A local energy with a node for a quadratic-plus-sextic potential in two dimensions

(a) A particle in two dimensions has H = −∇² + V with V = r⁶/2 + r² (ħ²/2m = 1). E₀ < E₁ < … are its levels with angular momentum ℓ = 3. Bound the excited level E₁.
(b) As in (a), with V = 2r⁶ + r².
(c) As in (a), with V = 9r⁶ + r².

Bounds are rounded outwards (lower ones down, upper ones up). Gaps and percentages come from the rounded numbers as printed.

(a) Writing ψ = r³e^(3iθ)f(r) makes f a radial function in 8 dimensions, with ∇²f = f″ + 7f′/r and weight r⁷.

Let ξ = P exp(−∫W dr) have one node. States that vanish at ξ's node form a subspace of codimension one, on which Barta's argument works on each side, so E₁ ≥ inf U with U = Hξ/ξ = V + div W − W² + (2WP′ − ∇²P)/P and div W = W′ + 7W/r. W is chosen to cancel the pole, and primes mean d/dr.

Take P = r² − 3/2 and W = 8r/3. Then
  2WP′ − ∇²P = 32r²/3 − 16 = (32/3)(r² − 3/2)
  V + div W − W² = r⁶/2 − 55r²/9 + 64/3
  U = r⁶/2 − 55r²/9 + 32
  U − 95/4 = r⁶/2 − 55r²/9 + 33/4 = (r² − 2)²(r²/2 + 17/9) + (1/9)(r² − 5/2)² ≥ 0
so E₁ ≥ 95/4 > 23.7.

Upper bound. The eigenvalues of H on any two-dimensional subspace, its Ritz values, lie above E₀ and E₁ in turn. Take φ = √r·e^(−7r²/4) and the orthogonal χ = (r² − 9/7)φ. Matrix elements are taken as (g, Hh) = ∫(g′h′ + Vgh). Averaging over the normalized φ², ⟨rⁿ⁺²⟩/⟨rⁿ⟩ = (n + 9)/7, so ⟨1/r²⟩ = 1, ⟨r²⟩ = 9/7, ⟨r⁴⟩ = 99/49, ⟨r⁶⟩ = 1287/343, ⟨r⁸⟩ = 19305/2401 and ⟨r¹⁰⟩ = 328185/16807. Then
  (φ, Hφ) = ⟨r⁶/2 + 53r²/4 − 7/2 + 1/(4r²)⟩ = 1287/686 + 477/28 − 7/2 + 1/4 = 5372/343
  (φ, Hχ) = ⟨r⁸/2 − 9r⁶/14 + 53r⁴/4 − 771r²/28 + 23/4 − 9/(28r²)⟩ = 19305/4802 − 11583/4802 + 5247/196 − 6939/196 + 23/4 − 9/28 = −3832/2401
  (χ, Hχ) = ⟨r¹⁰/2 − 9r⁸/7 + 2759r⁶/196 − 361r⁴/7 + 5405r²/98 − 9 + 81/(196r²)⟩ = 328185/33614 − 173745/16807 + 3550833/67228 − 35739/343 + 48645/686 − 9 + 81/196 = 174330/16807
  ‖χ‖² = ⟨r⁴ − 18r²/7 + 81/49⟩ = 99/49 − 162/49 + 81/49 = 18/49
The Ritz values solve (E − 5372/343)(E − 9685/343) = 7342112/1058841, so E₀ ≤ 2151/98 − √((4313/686)² + 7342112/1058841) < 15.2 and E₁ ≤ 2151/98 + √((4313/686)² + 7342112/1058841) < 28.8.

So 23.7 ≤ E₁ ≤ 28.8, a gap of 38% of the spacing E₁ − E₀ (13.3). Numerically (uncertified) E₁ ≈ 28.39. On the same scale the lower bound misses it by 35%, and the upper by 3.1%.

(b) Take P = r² − 1 and W = 4r. Then
  2WP′ − ∇²P = 16r² − 16 = 16(r² − 1)
  V + div W − W² = 2r⁶ − 15r² + 32
  U = 2r⁶ − 15r² + 48
  U − 257/8 = 2r⁶ − 15r² + 127/8 = 2r²(r² − 3/2)² + 6(r² − 13/8)² + 1/32 ≥ 0
so E₁ ≥ 257/8 > 32.12.

Take P = r² − 16/15 and W = 5r³/6 + 103r/36. Then
  2WP′ − ∇²P = 10r⁴/3 + 103r²/9 − 16 = (10r²/3 + 15)(r² − 16/15)
  V + div W − W² = 47r⁶/36 − 515r⁴/108 + 1487r²/1296 + 206/9
  U = 47r⁶/36 − 515r⁴/108 + 5807r²/1296 + 341/9
  U − 341/9 = 47r⁶/36 − 515r⁴/108 + 5807r²/1296 = (47/36)r²(r² − 515/282)² + 107r²/846 ≥ 0
so E₁ ≥ 341/9 > 37.88.

Upper bound. Take φ = r e^(−5r²/2) and the orthogonal χ = (r² − 1)φ. Averaging over the normalized φ², ⟨rⁿ⁺²⟩/⟨rⁿ⟩ = (n + 10)/10, so ⟨1/r²⟩ = 5/4, ⟨r²⟩ = 1, ⟨r⁴⟩ = 6/5, ⟨r⁶⟩ = 42/25, ⟨r⁸⟩ = 336/125 and ⟨r¹⁰⟩ = 3024/625. Then
  (φ, Hφ) = ⟨2r⁶ + 26r² − 10 + 1/r²⟩ = 84/25 + 26 − 10 + 5/4 = 2061/100
  (φ, Hχ) = ⟨2r⁸ − 2r⁶ + 26r⁴ − 46r² + 13 − 1/r²⟩ = 672/125 − 84/25 + 156/5 − 46 + 13 − 5/4 = −517/500
  (χ, Hχ) = ⟨2r¹⁰ − 4r⁸ + 28r⁶ − 82r⁴ + 75r² − 16 + 1/r²⟩ = 6048/625 − 1344/125 + 1176/25 − 492/5 + 75 − 16 + 5/4 = 19537/2500
  ‖χ‖² = ⟨r⁴ − 2r² + 1⟩ = 6/5 − 2 + 1 = 1/5
The Ritz values solve (E − 2061/100)(E − 19537/500) = 267289/50000, so E₀ ≤ 14921/500 − √((1154/125)² + 267289/50000) < 20.33 and E₁ ≤ 14921/500 + √((1154/125)² + 267289/50000) < 39.36.

So 37.88 ≤ E₁ ≤ 39.36, a gap of 7.9% of the spacing E₁ − E₀ (18.7). Numerically (uncertified) E₁ ≈ 38.904. On the same scale the lower bounds 32.12 and 37.88 miss it by 36% and 5.5%, and the upper by 2.4%.

(c) Take P = r² − 2/3 and W = 6r. Then
  2WP′ − ∇²P = 24r² − 16 = 24(r² − 2/3)
  V + div W − W² = 9r⁶ − 35r² + 48
  U = 9r⁶ − 35r² + 72
  U − 363/8 = 9r⁶ − 35r² + 213/8 = 9r²(r² − 7/6)² + 21(r² − 9/8)² + 3/64 ≥ 0
so E₁ ≥ 363/8 > 45.3.

Upper bound. Take φ = r e^(−7r²/2) and the orthogonal χ = (r² − 5/7)φ. Averaging over the normalized φ², ⟨rⁿ⁺²⟩/⟨rⁿ⟩ = (n + 10)/14, so ⟨1/r²⟩ = 7/4, ⟨r²⟩ = 5/7, ⟨r⁴⟩ = 30/49, ⟨r⁶⟩ = 30/49, ⟨r⁸⟩ = 240/343 and ⟨r¹⁰⟩ = 2160/2401. Then
  (φ, Hφ) = ⟨9r⁶ + 50r² − 14 + 1/r²⟩ = 270/49 + 250/7 − 14 + 7/4 = 5679/196
  (φ, Hχ) = ⟨9r⁸ − 45r⁶/7 + 50r⁴ − 446r²/7 + 13 − 5/(7r²)⟩ = 2160/343 − 1350/343 + 1500/49 − 2230/49 + 13 − 5/4 = −1079/1372
  (χ, Hχ) = ⟨9r¹⁰ − 90r⁸/7 + 2675r⁶/49 − 794r⁴/7 + 3651r²/49 − 80/7 + 25/(49r²)⟩ = 19440/2401 − 21600/2401 + 80250/2401 − 23820/343 + 18255/343 − 80/7 + 25/28 = 55355/9604
  ‖χ‖² = ⟨r⁴ − 10r²/7 + 25/49⟩ = 30/49 − 50/49 + 25/49 = 5/49
The Ritz values solve (E − 5679/196)(E − 11071/196) = 1164241/192080, so E₀ ≤ 8375/196 − √((674/49)² + 1164241/192080) < 28.8 and E₁ ≤ 8375/196 + √((674/49)² + 1164241/192080) < 56.8.

So 45.3 ≤ E₁ ≤ 56.8, a gap of 42% of the spacing E₁ − E₀ (27.1). Numerically (uncertified) E₁ ≈ 55.70. On the same scale the lower bound misses it by 38%, and the upper by 4.1%.